Casimir bounds for Fe₁₁Ni₄ as an open chain of 15

Sites 1, 4, 12, 15 are Ni²⁺ (s = 1); sites 2, 3, 5…11, 13, 14 are Fe³⁺ (s = 5/2). H = Σ J Sᵢ·Sⱼ over 14 bonds (model values, cm⁻¹):
J = 40 on 2–3, 5–6, 6–7, 7–8, 8–9, 9–10, 10–11, 13–14
J = 20 on 1–2, 3–4, 4–5, 11–12, 12–13, 14–15
Bound E₀, the lowest of its 2.9×10¹⁰ energies, by splitting H into solvable pieces.

Bounds, including those in the coupled state's steps, are rounded outwards (lower ones down, upper ones up). Gaps, the slack and its shares come from the printed numbers.

If H is a sum of pieces, E₀ is at least the sum of their lowest eigenvalues. S(A) sums the spins on the sites A, so S(A)² = Σ s(s+1) + 2Σ Sᵢ·Sⱼ. Two such spins of sizes a and b, coupled to c (written a ⊗ b → c), have S(A)·S(B) = [c(c+1) − a(a+1) − b(b+1)]/2. Images are under (1 15)(2 14)(3 13)(4 12)(5 11)(6 10)(7 9).

Minimizing each bond, E₀ ≥ −6×20×1×(5/2 + 1) − 8×40×(5/2)×(5/2 + 1) = −3220. That would need S₆·S(5,7) = −2×8.75 = −17.5, below its minimum −15.

A star is a site with some of its neighbours. A linear program shares the couplings among stars:
  20 S₂·S(1,3) ≥ −20×(5/2)×(7/2 + 1) = −225; likewise S₁₄·S(13,15)
  20 S₃·S(2,4) ≥ −20×(5/2)×(7/2 + 1) = −225; likewise S₁₃·S(12,14)
  40 S₆·S(5,7) ≥ −40×(5/2)×(5 + 1) = −600; likewise S₁₀·S(9,11)
  40 S₈·S(7,9) ≥ −40×(5/2)×(5 + 1) = −600
  20 S₄·S₅ ≥ −20×1×(5/2 + 1) = −70; likewise S₁₁·S₁₂
Pairs in several pieces get their full J: 2×20 = 40 on 2–3 (and pairs equivalent by symmetry). So E₀ ≥ −2×225 − 2×225 − 2×600 − 600 − 2×70 = −2840.

Any state's mean energy bounds E₀ from above. A collinear state with 2, 4, 6, 8, 10, 12, 14 down satisfies every bond and gives −8×250 − 6×50 = −2300. In a coupled state Sᵢ acts as gᵢS(A) (projection theorem), with g = 1 at first. Joining A to B adds the energy K times the product S(A)·S(B), where K = Σ J gᵢgⱼ over the bonds between them:
  Align S(1,3) to 7/2: g = 2/7 for s = 1 and 5/7 for s = 5/2.
  Align S(5,7) to 5: g = 1/2.
  Align S(13,15) to 7/2: g = 2/7 for s = 1 and 5/7 for s = 5/2.
  S(5,7) with S₆, 5 ⊗ 5/2 → 5/2: product (8.75 − 30 − 8.75)/2 = −15, K = 2×40×(1/2) = 40, energy −600; g scales by (30 − 15)/8.75 = 12/7 and −5/7.
  S(5,6,7) with S₉, 5/2 ⊗ 5/2 → 5: product (30 − 8.75 − 8.75)/2 = 6.25, K = 0, energy 0; g scales by 1/2 and 1/2.
  S(5,6,7,9) with S₈, 5 ⊗ 5/2 → 5/2: product (8.75 − 30 − 8.75)/2 = −15, K = 40×(3/7) + 40×(1/2) = 260/7, energy −3900/7; g scales by (30 − 15)/8.75 = 12/7 and −5/7.
  S(5…9) with S₁₁, 5/2 ⊗ 5/2 → 5: product (30 − 8.75 − 8.75)/2 = 6.25, K = 0, energy 0; g scales by 1/2 and 1/2.
  S(13,15) with S₁₄, 7/2 ⊗ 5/2 → 1: product (2 − 15.75 − 8.75)/2 = −11.25, K = 40×(5/7) + 20×(2/7) = 240/7, energy −2700/7; g scales by (15.75 − 11.25)/2 = 9/4 and −5/4.
  S(5…9,11) with S₁₀, 5 ⊗ 5/2 → 5/2: product (8.75 − 30 − 8.75)/2 = −15, K = 40×(3/7) + 40×(1/2) = 260/7, energy −3900/7; g scales by (30 − 15)/8.75 = 12/7 and −5/7.
  S(5…11) with S(13,14,15), 5/2 ⊗ 1 → 7/2: product (15.75 − 8.75 − 2)/2 = 2.5, K = 0, energy 0; g scales by (8.75 + 2.5)/15.75 = 5/7 and 2/7.
  S(1,3) with S₂, 7/2 ⊗ 5/2 → 1: product (2 − 15.75 − 8.75)/2 = −11.25, K = 20×(2/7) + 40×(5/7) = 240/7, energy −2700/7; g scales by (15.75 − 11.25)/2 = 9/4 and −5/4.
  S(5…11,13,14,15) with S₁₂, 7/2 ⊗ 1 → 5/2: product (8.75 − 15.75 − 2)/2 = −4.5, K = 20×(30/49) + 20×(45/98) = 150/7, energy −675/7; g scales by (15.75 − 4.5)/8.75 = 9/7 and −2/7.
  S(1,2,3) with S(5…15), 1 ⊗ 5/2 → 7/2: product (15.75 − 2 − 8.75)/2 = 2.5, K = 0, energy 0; g scales by (2 + 2.5)/15.75 = 2/7 and 5/7.
  S(1,2,3,5…15) with S₄, 7/2 ⊗ 1 → 5/2: product (8.75 − 15.75 − 2)/2 = −4.5, K = 20×(45/98) + 20×(48600/117649) > 17.445, energy < −78.50.
So E₀ ≤ −600 − 2×3900/7 − 2×2700/7 − 675/7 − 78.50 < −2660.6, with S = 5/2.

method | certified E₀ | relative gap to −2736.3
14 bonds | ≥ −3220.0 | 18%
+ 13 stars | ≥ −2840.0 | 3.8%
+ mixtures of S(A)², S(B)², S(A)·S(B) on pairs, ≤ 6 connected sites, stars or bicliques (0.3 s) | ≥ −2840.0 | 3.8%
SDP, ⟨O†O⟩ ≥ 0 for O linear in the spins (56 moments, <0.1 s) | ≥ −3302.0 | 21%
SDP, O quadratic (2877 moments, 13 s) | ≥ −2744.9 | 0.31%
collinear | ≤ −2300.0 | 16%
coupled | ≤ −2660.6 | 2.8%
matrix-product state (80 multiplets kept, S = 5/2, 3 s) | ≤ −2736.3 | 0

Uncertified ⟨Sᵢ·Sⱼ⟩, averaged over images, in the matrix-product state (coupled state in brackets): −3.03 (−3.21) on 1–2, −8.11 (−8.04) on 2–3, −2.65 (−2.07) on 3–4, −2.75 (−2.31) on 4–5, −7.59 (−7.50) on 5–6, −7.08 (−6.96) on 6–7, −7.21 (−6.96) on 7–8. The last split's slack, −2736.3 + 2840 = 103.7, divides among its pieces by how far their means in that state (from unrounded correlations) exceed their minima:
piece | mean | minimum | share with images
20 S₄·S₅ | −55 | −70 | 29%
40 S₆·S(5,7) | −587 | −600 | 25%
40 S₈·S(7,9) | −576.6 | −600 | 23%
20 S₃·S(2,4) | −215.1 | −225 | 19%
20 S₂·S(1,3) | −222.7 | −225 | 4%